Cutting a 12-site piece of the triangular lattice into fragments: lower bounds in the Hubbard model

The sites, with one orbital each, lie on a triangular grid:

 1   2   3   4
   5   6   7   8
 9      10
      11  12

The 19 nearest-neighbour bonds are 1–2–3–4, 5–6–7–8, 10–11–12, 1–5, 2–5, 2–6, 3–6, 3–7, 4–7, 4–8, 5–9, 6–10, 7–10 and 10–12. The Hamiltonian is H = −t Σ hᵢⱼ + U Σ nᵢ↑nᵢ↓, where hᵢⱼ = Σσ (c†ᵢσ cⱼσ + h.c.) hops along a bond. Here t = −1 and U = 4, so energies are in units of |t|.

We bound E₀, the lowest energy of this finite lattice model with six electrons, using interacting pieces of at most six sites.

Bounds are rounded outwards (lower ones down, upper ones up, after a tiny safety margin that can shift even round values), unless marked “about”. Gaps and percentages come from the printed numbers.

From above, the best determinant found, with Sᶻ = 1, gives −9.007 and a Lanczos vector of spin 1 over 48,400 determinants gives E₀ ≤ −9.416, with a hopping energy of −9.99. For a lower bound, put xᵢ = nᵢ − 1 and qᵢ = xᵢ²/2. Since Σxᵢ = −6, the on-site terms equal 4Σqᵢ − 12, and any multiple μ(Σxᵢ + 6) can be subtracted. If H is cut into pieces, E₀ is at least the sum of their lowest eigenvalues, each taken over all electron numbers N and spins S (Anderson's bound).

Start with the bonds. Each term is shared equally among those of the 19 pieces that contain it. Here μ = −4.2, which leaves a constant of 13.2. Like pieces share a row.

piece | how many | N, S | energy ≥
h₁₂ + 2q₁ + q₂ + 2.1x₁ + 1.05x₂ | 4 | 1, 1/2 | −1.863
h₂₃ + q₂ + q₃ + 1.05(x₂ + x₃) | 2 | 2, 0 | −1.562
h₂₆ + q₂ + 0.8q₆ + 1.05x₂ + 0.84x₆ | 6 | 2, 0 | −1.607
h₃₄ + q₃ + (4/3)q₄ + 1.05x₃ + 1.4x₄ | 1 | 1, 1/2 | −1.646
h₄₇ + (4/3)q₄ + 0.8q₇ + 1.4x₄ + 0.84x₇ | 1 | 1, 1/2 | −1.598
h₄₈ + (4/3)q₄ + 2q₈ + 1.4x₄ + 2.1x₈ | 1 | 1, 1/2 | −1.934
h₅₉ + q₅ + 4q₉ + 1.05x₅ + 4.2x₉ | 1 | 0, 0 | −2.751
h₆₇ + 0.8(q₆ + q₇) + 0.84(x₆ + x₇) | 1 | 2, 0 | −1.640
h₇₈ + 0.8q₇ + 2q₈ + 0.84x₇ + 2.1x₈ | 1 | 1, 1/2 | −1.824
h₁₁,₁₂ + 2(q₁₁ + q₁₂) + 2.1(x₁₁ + x₁₂) | 1 | 0, 0 | −2.201

So E₀ ≥ 13.2 − 4×1.863 − 2×1.562 − 6×1.607 − 1.646 − 1.598 − 1.934 − 2.751 − 1.640 − 1.824 − 2.201 = −20.612. The pieces' ground states disagree: ⟨q₅⟩ is 0.184 in {1, 5} but 0.500 in {5, 9} (the symmetry-averaged trial state has 0.238). Moving a little of a term to the piece where it contributes the higher energy raises the sum.

The next table tunes the shares, then adds a free-electron piece that spans the whole graph (its minimum is −Σ|one-electron levels|), and then lets overlapping pieces trade terms Sᵢ·Sⱼ, xᵢxⱼ and longer hops that cancel in the sum. Each entry has its own tuned μ. A piece that lies inside a larger one is dropped.

pieces | how many | sites in each | equal | tuned | free piece | trades | gap/hopping energy | seconds
bonds | 19 | 2 | −20.533 | −19.498 | −11.067 | −11.067 | 17% | 3.0
stars (a site and its neighbours) | 6 | 5–6 | −11.013 | −9.988 | −9.988 | −9.838 | 4.2% | 11
connected triples | 35 | 3 | −17.079 | −11.291 | −10.876 | −10.561 | 11% | 13
connected sets of four | 66 | 4 | −16.217 | −10.502 | −10.458 | −10.117 | 7.0% | 140

For the stars, the three steps remove 64%, 0% and 9% of the equal shares' gap. Without the free piece, the tuned bonds do worse than simply dropping U, which gives about −11.41.

Here is a whole certificate on the stars, with the shares from the column “tuned” rounded. Here μ = −3, which leaves a constant of 6. A piece's slack is its mean in the trial state less its bound.

piece | copies | N, S | energy ≥ | slack
0.31h₁₂ + 0.2h₁₅ + 0.25h₂₃ + 0.19h₂₅ + 0.18h₂₆ + 0.11h₃₆ + 0.08h₅₆ + 0.96q₁ + 1.39q₂ + 0.26q₃ + 0.25q₅ + 0.29q₆ + 0.72x₁ + 0.86x₂ + 0.23(x₃ + x₆) + 0.25x₅ | 1 | 3, 1/2 | −1.039 | 0.041
0.69h₁₂ + 0.8h₁₅ + 0.6h₂₅ + 0.19h₂₆ + 0.48h₅₆ + h₅₉ + 3.04(q₁ + q₅) + 0.53q₂ + 0.72q₆ + 4q₉ + 2.28x₁ + 0.7x₂ + 2.26x₅ + 0.61x₆ + 3x₉ | 1 | 3, 1/2 | −3.951 | 0.075
0.28h₂₃ + 0.13h₂₆ + 0.25h₃₄ + 0.18h₃₆ + 0.15h₃₇ + 0.1h₄₇ + 0.03h₆₇ + 0.85q₂ + 1.05q₃ + 0.77q₄ + 0.08q₆ + 0.23q₇ + 0.53x₂ + 0.78x₃ + 0.5x₄ + 0.12x₆ + 0.17x₇ | 1 | 3, 1/2 | −0.878 | 0.052
0.47(h₂₃ + h₆₇) + 0.21h₂₅ + 0.5(h₂₆ + h₆,₁₀) + 0.54h₃₆ + 0.26h₃₇ + 0.44h₅₆ + 0.39h₇,₁₀ + 1.23q₂ + 1.05q₃ + 0.71q₅ + 2.65q₆ + 1.19q₇ + 1.37q₁₀ + 0.91x₂ + 0.85(x₃ + x₇) + 0.49x₅ + 1.69x₆ + 0.84x₁₀ | 1 | 4, 0 | −2.616 | 0.206
0.75h₃₄ + 0.17h₃₆ + 0.59h₃₇ + 0.9h₄₇ + h₄₈ + h₇₈ + 0.38h₆₇ + 0.27h₆,₁₀ + 0.39h₇,₁₀ + 1.64q₃ + 3.23q₄ + 0.21q₆ + 2.53q₇ + 4q₈ + 1.02q₁₀ + 1.14x₃ + 2.5x₄ + 0.22x₆ + 1.86x₇ + 3x₈ + 0.57x₁₀ | 1 | 3, 1/2 | −4.224 | 0.144
0.12h₆₇ + 0.23h₆,₁₀ + 0.22h₇,₁₀ + h₁₀,₁₁ + h₁₀,₁₂ + h₁₁,₁₂ + 0.05(q₆ + q₇) + 1.61q₁₀ + 4(q₁₁ + q₁₂) + 0.13x₆ + 0.12x₇ + 1.59x₁₀ + 3(x₁₁ + x₁₂) | 1 | 3, 1/2 | −3.294 | 0.068

So E₀ ≥ 6 − 1.039 − 3.951 − 0.878 − 2.616 − 4.224 − 3.294 = −10.002. The slacks add up to 0.586, which is this certificate's gap, and 35% of that lies in the piece on {2, 3, 5, 6, 7, 10}. The best entry in the table of all the cuts gives −9.838 ≤ E₀ ≤ −9.416.